Metropolis dynamics of an Ising chain with second-neighbour coupling

Each site of an infinite chain has a spin + or −. A configuration's weight has a factor 4 for each pair of equal neighbours and 3/2 for each equal pair at distance 2. Each site flips at the rate min(1, new weight/old weight). Bound the generator's gap Δ in equilibrium.

All bounds are rounded outwards (lower ones down, upper ones up). The percentage width comes from the printed bounds, as does the factor after “at least”, which is rounded down.

Minus the generator is H = Σhᵢ, where hᵢ flips site i (the dot), and is a projector times the sum g of its two rates:
context | + → − | − → + | g
++·++ | 1/36 | 1 | 37/36
++·+− −+·++ | 1/16 | 1 | 17/16
++·−+ +−·++ | 4/9 | 1 | 13/9
++·−− +−·+− −+·−+ −−·++ | 1 | 1 | 2
+−·−+ | 1 | 9/64 | 73/64
+−·−− −−·−+ | 1 | 1/16 | 17/16
−+·+− | 9/64 | 1 | 73/64
−+·−− −−·+− | 1 | 4/9 | 13/9
−−·−− | 1 | 1/36 | 37/36

Path coupling gives Δ ≥ κ if a one-site difference between two copies always heals faster, by κ, than it spreads. It spreads to a neighbour at the difference of that neighbour's two flip rates. The worst contexts, one for each net rate:
context | healing rate | spreading rates at offsets −2,−1,1,2 | net
++++·++−+ | 37/36 | 5/144, 5/12, 15/16, 5/9 | −11/12
+−++·+++− | 37/36 | 5/9, 15/16, 5/12, 5/64 | −553/576
+++−·−−+− | 17/16 | 5/9, 0, 15/16, 5/9 | −71/72
++−−·−−+− | 37/36 | 0, 15/16, 15/16, 5/9 | −101/72
+−++·++−+ | 37/36 | 5/9, 15/16, 15/16, 5/9 | −47/24
So it fails.

On 2 free sites (in parentheses) between fixed ones, the slowest blocks of H are
++(++,+−,−+,−−)+− (and 3 more with this spectrum): [[13,−9,−4,0], [−144,208,0,−64], [−144,0,288,−144], [0,−144,−144,288]]/144, characteristic polynomial x(1296x³ − 7173x² + 11320x − 4991), eigenvalues 0, 0.746, 1.64, 3.15
++(++,+−,−+,−−)−+ (and 3 more with this spectrum): [[292,−256,−36,0], [−576,1152,0,−576], [−576,0,1152,−576], [0,−576,−81,657]]/576, characteristic polynomial x(x − 2)(9216x² − 33616x + 20513), eigenvalues 0, 0.775, 2, 2.87
+−(++,+−,−+,−−)+− (and 1 more with this spectrum): [[337,−81,−256,0], [−576,1152,0,−576], [−576,0,1152,−576], [0,−81,−256,337]]/576, eigenvalues 0, 337/576, 2, 2.59
+−(++,+−,−+,−−)−+ (and 1 more with this spectrum): [[32,−16,−16,0], [−16,32,0,−16], [−16,0,32,−16], [0,−1,−1,2]]/16, characteristic polynomial x(x − 2)(8x² − 33x + 19), eigenvalues 0, (33 − √481)/16, 2, (33 + √481)/16

On 3 free sites, the slowest blocks of H are
+−(+++,++−,+−+,+−−,−++,−+−,−−+,−−−)+− (and 1 more with this spectrum): [[328,−36,−36,0,−256,0,0,0], [−576,1728,0,−576,0,−576,0,0], [−576,0,1728,−576,0,0,−576,0], [0,−576,−576,1728,0,0,0,−576], [−576,0,0,0,1233,−81,−576,0], [0,−576,0,0,−576,1728,0,−576], [0,0,−81,0,−576,0,1233,−576], [0,0,0,−36,0,−36,−256,328]]/576, eigenvalues 0, 0.387, 1.48, 113/72, 2.27, …
+−(+++,++−,+−+,+−−,−++,−+−,−−+,−−−)−+ (and 1 more with this spectrum): [[593,−256,−81,0,−256,0,0,0], [−576,1728,0,−576,0,−576,0,0], [−576,0,1728,−576,0,0,−576,0], [0,−256,−81,913,0,0,0,−576], [−576,0,0,0,1728,−576,−576,0], [0,−576,0,0,−576,1728,0,−576], [0,0,−81,0,−256,0,913,−576], [0,0,0,−36,0,−16,−36,88]]/576, eigenvalues 0, 0.406, 1.32, 1.45, 2.04, …

The transfer matrix on ++, +−, −+, −− is [[12,2,0,0], [0,0,3,8], [8,3,0,0], [0,0,2,12]]/2. From (2x² − 9x − 10)(2x² − 15x + 10) = 0 its top eigenvalue is (15 + √145)/4, with left vector (1, 0.1901, 0.1901, 1) and right (1, 0.7604, 0.7604, 1). Unrounded, these give P(+++) = 0.388, P(++−) = 0.049, P(+−+) = 0.014, P(+−−) = 0.049, P(−++) = 0.049, P(−+−) = 0.014, P(−−+) = 0.049, P(−−−) = 0.388.

Upper bounds. A test function Σₓe^(ikx)uₓ gives Δ ≤ f/S, its Dirichlet form over its variance, per site. Below, [w] is 1 where the string w occurs and 0 elsewhere. For u = spin at k = 0, f sums probability × rate × |change|² over one direction of each move that contributes: +(−→+)+ 0.014011 × 1 × 4; ++(−→+)− 0.038234 × 1 × 4; −+(−→+)−+ 0.0012263 × 1 × 4; −+(−→+)−− 0.0096761 × 4/9 × 4; +−(−→+)+ 0.0055268 × 1 × 4; +−(−→+)−+ 0.0049051 × 9/64 × 4; +−(−→+)−− 0.038705 × 1/16 × 4; −−(−→+)++ 0.033934 × 1 × 4; −−(−→+)+− 0.0096761 × 4/9 × 4; −−(−→+)−+ 0.038705 × 1/16 × 4; −−(−→+)−− 0.30540 × 1/36 × 4. S is the Fourier sum of the covariances at all distances, and both come from unrounded values. The best few distinct bounds from each length of string, with k the best multiple of π/2 or π/3 for each u:
u | mean | covariance at distance 0, 1, … | k | S | f | Δ ≤
spin | 0 | 1.00, 0.747, 0.607 | 0 | 8.618 | 0.4622 | 0.0537
[++] | 0.437 | 0.246, 0.197, 0.153 | 0 | 2.1888 | 0.14357 | 0.0656
[+−] | 0.0631 | 0.0592, −0.00399, −0.000879 | 0 | 0.03436 | 0.02802 | 0.816
[+++] | 0.388 | 0.237, 0.194, 0.155 | 0 | 2.155 | 0.1729 | 0.0803
[++−] | 0.0491 | 0.0467, −0.00241, −0.00241 | 0 | 0.022183 | 0.020227 | 0.912
[++++] | 0.344 | 0.226, 0.187, 0.153, 0.122 | 0 | 2.110 | 0.2082 | 0.0987
Optimizing u on 3, 4, 5, 7, 9 sites (4, 8, 16, 64, 256 parameters, 0.6 s) gives Δ ≤ 0.05362, 0.05361, 0.05352, 0.05352, 0.05352 at k = 0.

Lower bounds. Let εₘ be the least nonzero level of m consecutive terms with the worst fixed boundary. Terms more than 2 apart commute, so their products are ≥ 0, and ‖h‖ ≤ 2. Squaring the block and adding its translates, as Knabe did, then gives Δ ≥ (mεₘ − 2² × 2)/(m − 2), which no length below makes positive. More flexibly, a semidefinite program makes Σᵢⱼhᵢhⱼ/(m − |i − j|) − γΣhᵢ/m + Y⊗1 − 1⊗Y ≥ 0 on the block, where Y acts on the excited states of m − 1 terms, within each class of strings that they connect. Over all translates Y cancels and only distant products are missing, so H² ≥ γH and Δ ≥ γ.
m | largest matrix | εₘ ≥ | that boundary | unknowns in Y | γ | seconds
3 | 8 | 0.3871 | +−…+− | 96 | 0.0501 | 0.07
4 | 16 | 0.2838 | +−…+− | 448 | 0.0524 | 0.2
5 | 32 | 0.2251 | +−…+− | 1920 | 0.05332 | 2
6 | 64 | 0.1868 | +−…+− | – | not run | 0.05
7 | 128 | 0.1604 | +−…+− | – | not run | 0.1
8 | 256 | 0.1413 | +−…+− | – | not run | 0.7

What mattered at m = 5. Each version of that inequality is limited by a worst block state (uncertified), whose products at distance 0, 1, … add up to about the best γ, in units of its energy. With Y = 0 it has 12, 23, 30, 23, 12% of its energy on successive terms (averaged over degenerate states), whereas Y forces equal shares.
version | % of its energy in the leading contexts | products by distance | γ
Y = 0 | ++·−−: 25, −−·++: 25, ++·−+: 6, +−·++: 6, the rest: 38 | 1.652, −1.625, −0.209, 0.002, 0.001 | none
no products beyond distance 2 | ++·−−: 18.3, −−·++: 18.3, ++·++: 13.3, −−·−−: 13.3, the rest: 36.8 | 1.5108, −1.2081, −0.2510 | 0.0517
full | ++·−−: 34.5, −−·++: 34.5, ++·++: 5.0, −−·−−: 5.0, the rest: 21.0 | 1.7568, −1.5290, −0.1755, 0.0006, 0.0004 | 0.05332

So 0.05332 ≤ Δ ≤ 0.05352, a width of 0.37% of the upper bound. The level ε₈ exceeds Δ by a factor of at least 2.6.